Choosing moments to bound the energy of a seven-site cluster with 14 bonds in the Hubbard model

The seven sites have one orbital each, and the 14 bonds are 1–2–…–7, 1–7, 2–4, 2–6, 3–6, 3–7, 4–6, 4–7 and 5–7. The Hamiltonian is H = −t Σ hᵢⱼ + U Σ nᵢ↑nᵢ↓, where hᵢⱼ = Σσ (c†ᵢσ cⱼσ + h.c.) hops along a bond. Here t = −1 and U = 12, so energies are in units of |t|.

E₀ is the lowest energy of this finite lattice model with six electrons. Which of 11 families of constraints raise a lower bound on it most cheaply?

Bounds are rounded outwards (lower ones down, upper ones up), and in the table of candidates, shares between 1.5% and 2% are rounded down. Unless stated otherwise, gaps and percentages come from the printed numbers.

The one-electron levels are −2.280, −1.664, −1, −0.444, 0.362, 0.771 and 4.255, so six free electrons close a shell below a gap of 0.556, at a total of −9.89. With the interaction, the best determinant found, with Sᶻ = 2, gives E₀ ≤ −4.428, and a Lanczos vector of spin 1 over 1225 determinants gives E₀ ≤ −4.665. Their difference, 0.237, serves as the correlation energy.

A ground state makes the matrix ⟨A†B⟩ positive semidefinite for A, B in any list of operators, and has ⟨A†(Σnᵢ − 6)⟩ = 0, so the least ⟨H⟩ under these conditions is a lower bound. The first list has 1, cᵢσ, nᵢ, nᵢ↑nᵢ↓, cᵢ↑cᵢ↓, the spins Sᵢ and their adjoints. Averaging over spin rotations and the symmetry (4↔6) leaves 123 unknown moments, and the bound is −9.428. No state has the optimal moments found. They make site 4 empty, single and double with probabilities p₀ = 0.000, p₁ = 1.000 and p₂ = 0.000, for which Cauchy–Schwarz limits √(⟨h₂₄⟩² + ⟨h₃₄⟩² + ⟨h₄₅⟩² + ⟨h₄₆⟩² + ⟨h₄₇⟩²) to √(8p₁)(√p₀ + √p₂) = 0.00, yet they have √(0.663² + 0.623² + 0.817² + 0.495² + 0.250²) = 1.34.

At site 5 the equations of motion are
  [c₅↑, H] = c₄↑ + c₆↑ + c₇↑ + 12n₅↓c₅↑,
  [n₅↓c₅↑, H] = 12n₅↓c₅↑ + (n₅↓c₄↑ − S⁻₅c₄↓ + c†₄↓c₅↑c₅↓) + (n₅↓c₆↑ − S⁻₅c₆↓ + c†₆↓c₅↑c₅↓) + (n₅↓c₇↑ − S⁻₅c₇↓ + c†₇↓c₅↑c₅↓).
They suggest some of these 11 candidates, each taken together with adjoints, spin-rotated images and i ↔ j:
- Hubbard operators: nᵢ↓cᵢ↑ on the 7 sites
- bond hops: c†ᵢσ cⱼσ′ on the 14 bonds
- bond pairs: cᵢσ cⱼσ′ on the 14 bonds
- spin-dressed electrons: Sᶻᵢcⱼ↑ + S⁻ᵢcⱼ↓ on the 14 bonds
- pair-dressed holes: c†ⱼ↓cᵢ↑cᵢ↓ on the 14 bonds
- spin-3/2 operators: S⁺ᵢcⱼ↓ on the 14 bonds
- spin-dressed Hubbard operators: Sᶻᵢ(nⱼ↓ − ½)cⱼ↑ + S⁻ᵢ(nⱼ↑ − ½)cⱼ↓ on the 14 bonds
- distant pair dressings: c†ₖ↓cᵢ↑cᵢ↓ on the 7 pairs i, k two bonds apart
- distant hops: c†ᵢσ cₖσ′ on the 7 pairs i, k two bonds apart
- two-site density matrices: ρ ⪰ 0 on the 14 bonds
- three-site density matrices: ρ ⪰ 0 on the 26 connected triples

Each round tries every candidate left. The table gives the share of the remaining gap that it closes, and in brackets the moments that it adds. Of those that close at least 2% and a third of the round's largest share, the best per added moment is kept. A row ends when its family is kept. We stop after six rounds. Figures for sets whose bounds aren't printed use unrounded values.

candidate | round 1 | round 2 | round 3 | round 4 | round 5 | round 6
Hubbard operators | 66% (47)
bond hops | 57% (282) | 11% (263) | 1% (263) | 0.4% (196) | 1% (196) | 0.1% (96)
bond pairs | 26% (169) | 0% (150) | 0% (150) | 0% (122) | 0% (122) | 0.5% (55)
spin-dressed electrons | 0% (296) | 67% (322) | 48% (322)
pair-dressed holes | 27% (262) | 2% (328) | 1% (328) | 10% (472) | 6% (707) | 7% (466)
spin-3/2 operators | 0% (276) | 0% (256) | 1% (256) | 3% (58) | 4% (58) | 0% (58)
spin-dressed Hubbard operators | 0% (340) | 34% (322) | 11% (322) | 55% (474)
distant pair dressings | 9% (109) | 1.9% (147) | <0.1% (147) | 6% (278) | 4% (409) | 5% (321)
distant hops | 5% (136) | 0% (124) | 3% (124) | 1% (91) | 1% (91) | 0% (80)
two-site density matrices | 32% (29) | 37% (0)
three-site density matrices | 65% (1167) | 55% (1120) | 29% (1120) | 30% (918) | 24% (760)

round | added | moments | largest block | seconds for the kept set | E₀ ≥ | gap/correlation energy
1 | Hubbard operators | 170 | 12 | 0.04 | −6.299 | 689%
2 | two-site density matrices | 170 | 12 | 0.1 | −5.700 | 437%
3 | spin-dressed electrons | 492 | 31 | 0.3 | −5.200 | 226%
4 | spin-dressed Hubbard operators | 966 | 50 | 0.8 | −4.908 | 103%
5 | three-site density matrices | 1726 | 50 | 5.0 | −4.850 | 78%
6 | distant pair dressings | 2047 | 62 | 5.9 | −4.840 | 74%

The spin-dressed electrons work together with the Hubbard operators: they raise the bound by under 0.001 in round 1, but by 1.087 in round 2. Once the Hubbard operators are in, the gain from bond hops falls from 2.731 to 0.186. Leaving one family out of the final set multiplies its gap by 4.4 (Hubbard operators), 1.00 (two-site density matrices), 2.9 (spin-dressed electrons), 1.97 (spin-dressed Hubbard operators), 1.34 (three-site density matrices) and 1.06 (distant pair dressings).

Here are some uncertified moments of the optima found, beside the symmetry-averaged trial state's. Spin correlations are left out where the energy needn't fix them yet.

moment | round 1 | round 2 | round 6 | trial state
⟨n₁⟩ | 0.857 | 0.912 | 0.920 | 0.941
⟨n₂⟩ | 0.788 | 0.842 | 0.857 | 0.862
⟨n₃⟩ | 0.901 | 0.864 | 0.832 | 0.804
⟨n₄⟩ | 0.877 | 0.842 | 0.825 | 0.806
⟨n₅⟩ | 0.818 | 0.870 | 0.888 | 0.904
⟨n₁↑n₁↓⟩ | 0.012 | 0.018 | 0.012 | 0.010
⟨n₂↑n₂↓⟩ | 0.011 | 0.018 | 0.014 | 0.012
⟨n₃↑n₃↓⟩ | 0.007 | 0.010 | 0.005 | 0.002
⟨n₄↑n₄↓⟩ | 0.004 | 0.008 | 0.010 | 0.009
⟨n₅↑n₅↓⟩ | 0.007 | 0.014 | 0.010 | 0.009
⟨h₁₂⟩ | −0.879 | −0.685 | −0.488 | −0.379
⟨h₁₇⟩ | −0.513 | −0.699 | −0.565 | −0.530
⟨h₂₃⟩ | −0.583 | −0.474 | −0.382 | −0.365
⟨h₂₄⟩ | −0.388 | −0.503 | −0.429 | −0.410
⟨h₃₄⟩ | −0.419 | −0.406 | −0.393 | −0.430
⟨S₁·S₂⟩ | – | – | −0.252 | −0.187
⟨S₁·S₇⟩ | – | – | −0.351 | −0.409
⟨S₂·S₃⟩ | – | – | 0.064 | 0.133
⟨S₂·S₄⟩ | – | – | −0.010 | 0.058

The mean occupations per one-electron orbital, each rounded on its own, are:

level | round 1 | round 2 | round 6 | trial state
−2.280 | 1.574 | 1.618 | 1.430 | 1.325
−1.664 | 1.387 | 1.455 | 1.341 | 1.326
−1.000 | 1.079 | 0.987 | 1.000 | 1.000
−0.444 | 0.991 | 0.832 | 0.937 | 0.965
0.362 | 0.777 | 0.653 | 0.653 | 0.651
0.771 | 0.191 | 0.437 | 0.521 | 0.622
4.255 | 0.0004 | 0.018 | 0.118 | 0.111

With the multipliers checked in interval arithmetic, the families kept give −4.840 ≤ E₀ ≤ −4.665. For other values of U, here is the bracket with the first list and Hubbard operators, and the share of it that one more family closes.

U | −8 | −2 | 1 | 2 | 4 | 8 | 16
E₀ ≤ | −27.451 | −13.335 | −8.461 | −7.396 | −6.158 | −5.068 | −4.469
E₀ ≥ | −28.472 | −13.624 | −8.720 | −8.081 | −7.316 | −6.617 | −6.120
bond hops | 18% | 31% | 49% | 22% | 13% | 11% | 11%
bond pairs | 0% | 0% | 5% | 0% | 0% | 0% | 0%
spin-dressed electrons | 18% | 48% | 83% | 63% | 62% | 64% | 68%
pair-dressed holes | 26% | 33% | 30% | 10% | 5% | 3% | 2%
spin-3/2 operators | 0% | 0% | 0% | 0% | 0% | 0% | 0%
spin-dressed Hubbard operators | 14% | 22% | 30% | 15% | 18% | 27% | 40%
distant pair dressings | 6% | 17% | 12% | 7% | 5% | 3% | 1%
distant hops | 0% | 0% | 0% | 0% | 0% | 0% | 0%
two-site density matrices | 23% | 24% | 20% | 19% | 20% | 29% | 44%
three-site density matrices | 61% | 57% | 58% | 47% | 47% | 50% | 59%